A Peierls distortion of the spinless t–V model on the ladder with unequal legs at n = 1/2

Spinless fermions move on an infinite one-dimensional lattice with sites A, B, C and D in each cell. Each cell's bonds, with the far end's cell offset in brackets, are of three types:
  α (one leg): A–C, C–A(1), with t = 1, V = 1.5
  β (the other leg): B–D, D–B(1), with t = 0.5, V = 0.75
  γ (rungs): A–B, C–D, with t = 0.5, V = 0.75
Each site has three bonds.

  H = Σ_bonds [−t T_ij + V q_i q_j],

with T_ij = c†_i c_j + h.c. and q_i = n_i − ½. There are n = 1/2 fermions per site, or 2 per cell, and e is the ground-state energy per site. A static distortion multiplies t by 1 + u on A–C, and by 1 − u on C–A(1), at an elastic cost Ku² per site, with |u| ≤ 1. For which K does the minimum of Φ = e(u) + Ku² provably lie at u ≠ 0, and where?

Bounds on e, Φ and |u| are rounded outwards (lower ones down, upper ones up), and the limits on K down. Gaps come from the printed numbers.

Lower bounds come from Anderson's argument. In a symmetry-averaged state equivalent terms have equal means, so one cell of H has the same mean as any cluster operator h with the same total coefficient for each type of term. That mean is at least the lowest level of h over all particle numbers. The equivalent sites are A ~ C and B ~ D. At u ≠ 0 only the symmetries that keep the distortion count, so some types split. The coefficients are optimized on the sites A0 B0 C0 D0 A1 B1, and then on A0 B0 C0 D0 A1 B1 C1 D1 A2 B2 C2 D2 A3, in 2 s a point. Sites are named by position, so B1 is site B of cell 1. Upper bounds are from matrix-product states of bond dimension up to 56. The gap between the two is given relative to the energy 0.6512 that the undistorted trial state gains over uncorrelated sites, filled at random. These have energy 0.

At u = 0, with sites numbered from 1 as listed, the coefficients on six sites round to
  h = −2(T_13 + T_35)/2 − (T_24 + T_46)/2 − 0.18(T_12 + T_56)/2 − 0.82 T_34 + 3(q_1 q_3 + q_3 q_5)/2 + 1.5(q_2 q_4 + q_4 q_6)/2 − 0.62(q_1 q_2 + q_5 q_6)/2 + 2.12 q_3 q_4.
With 0, 1, 2, … fermions the lowest levels are about 1.50, −2.13, −2.947, −2.993, −2.947, −2.13, 1.50. The proved minimum gives e ≥ −2.9935/4 ≥ −0.7484.

At u = 0.5, the coefficients on six sites round to
  h = −1.5 T_13 − 0.5 T_35 − 0.5 T_24 − 0.5 T_46 − 0.26 T_12 − 0.77 T_34 + 0.03 T_56 + 1.5 q_1 q_3 + 1.5 q_3 q_5 + 0.75 q_2 q_4 + 0.75 q_4 q_6 − 0.02 q_1 q_2 + 2.01 q_3 q_4 − 0.49 q_5 q_6.
The levels are about 1.50, −2.20, −3.090, −3.089, −3.090, −2.20, 1.50. The proved minimum gives e ≥ −3.0896/4 = −0.7724. A separate certificate, not shown, has less rounded coefficients, and its own minimum over all particle numbers gives −0.7723.

The table's other lower bounds, including all those on 13 sites, come from separate certificates that are not shown. Unless stated otherwise, what follows uses the better lower bound in each row.
u | lower bound, 6 sites | lower bound, 13 sites | upper bound | gap
0 | −0.7484 | −0.6683 | −0.6512 | 2.6%
0.1 | −0.7494 | −0.6705 | – | –
0.2 | −0.7523 | −0.6769 | −0.6623 | 2.2%
0.3 | −0.7571 | −0.6873 | −0.6754 | 1.8%
0.4 | −0.7638 | −0.7013 | −0.6914 | 1.5%
0.5 | −0.7723 | −0.7185 | −0.7096 | 1.4%
0.6 | −0.7828 | −0.7379 | −0.7293 | 1.3%
0.8 | −0.8098 | −0.7811 | −0.7725 | 1.3%
1 | −0.8495 | −0.8281 | – | –

The lattice distorts if some trial state has Φ below the lower bound at u = 0:
  u = 0.2: −0.6623 is too high
  u = 0.3: (−0.6683 + 0.6754)/0.3² proves it for K < 0.078
  u = 0.4: (−0.6683 + 0.6914)/0.4² proves it for K < 0.144
  u = 0.5: (−0.6683 + 0.7096)/0.5² proves it for K < 0.165
  u = 0.6: (−0.6683 + 0.7293)/0.6² proves it for K < 0.169
  u = 0.8: (−0.6683 + 0.7725)/0.8² proves it for K < 0.162
So u ≠ 0 for every K < 0.169. The bound from six sites would reach K < 0.037. If the trial energy at u = 0 were exact, the limit would be 0.277.

A symmetry reverses u, and e is concave in u since H is linear in it. So between grid points e lies above the chords of the lower bounds. At K = 0.14 the best trial state has Φ ≤ −0.7725 + 0.14 × 0.8² ≤ −0.6829.
range of u | slope of the chord | Φ is at least | verdict
0 to 0.1 | −0.022 | −0.6692 | excluded
0.1 to 0.2 | −0.064 | −0.6713 | excluded
0.2 to 0.3 | −0.104 | −0.6747 | excluded
0.3 to 0.4 | −0.14 | −0.6789 | excluded
0.4 to 0.5 | −0.172 | −0.6835 | possible
0.5 to 0.6 | −0.194 | −0.6875 | possible
0.6 to 0.8 | −0.216 | −0.6917 | possible
0.8 to 1 | −0.235 | −0.6918 | possible
Solving for the crossings, and rounding outwards, leaves 0.48 ≤ |u| ≤ 1.

At K = 0.093, u = 0.8 gives Φ ≤ −0.7129, which leaves 0.68 ≤ |u| ≤ 1. At K = 0.3, u = 0 gives Φ ≤ −0.6512, which leaves |u| ≤ 0.43. At K = 0.8, u = 0 gives Φ ≤ −0.6512, which leaves |u| ≤ 0.18.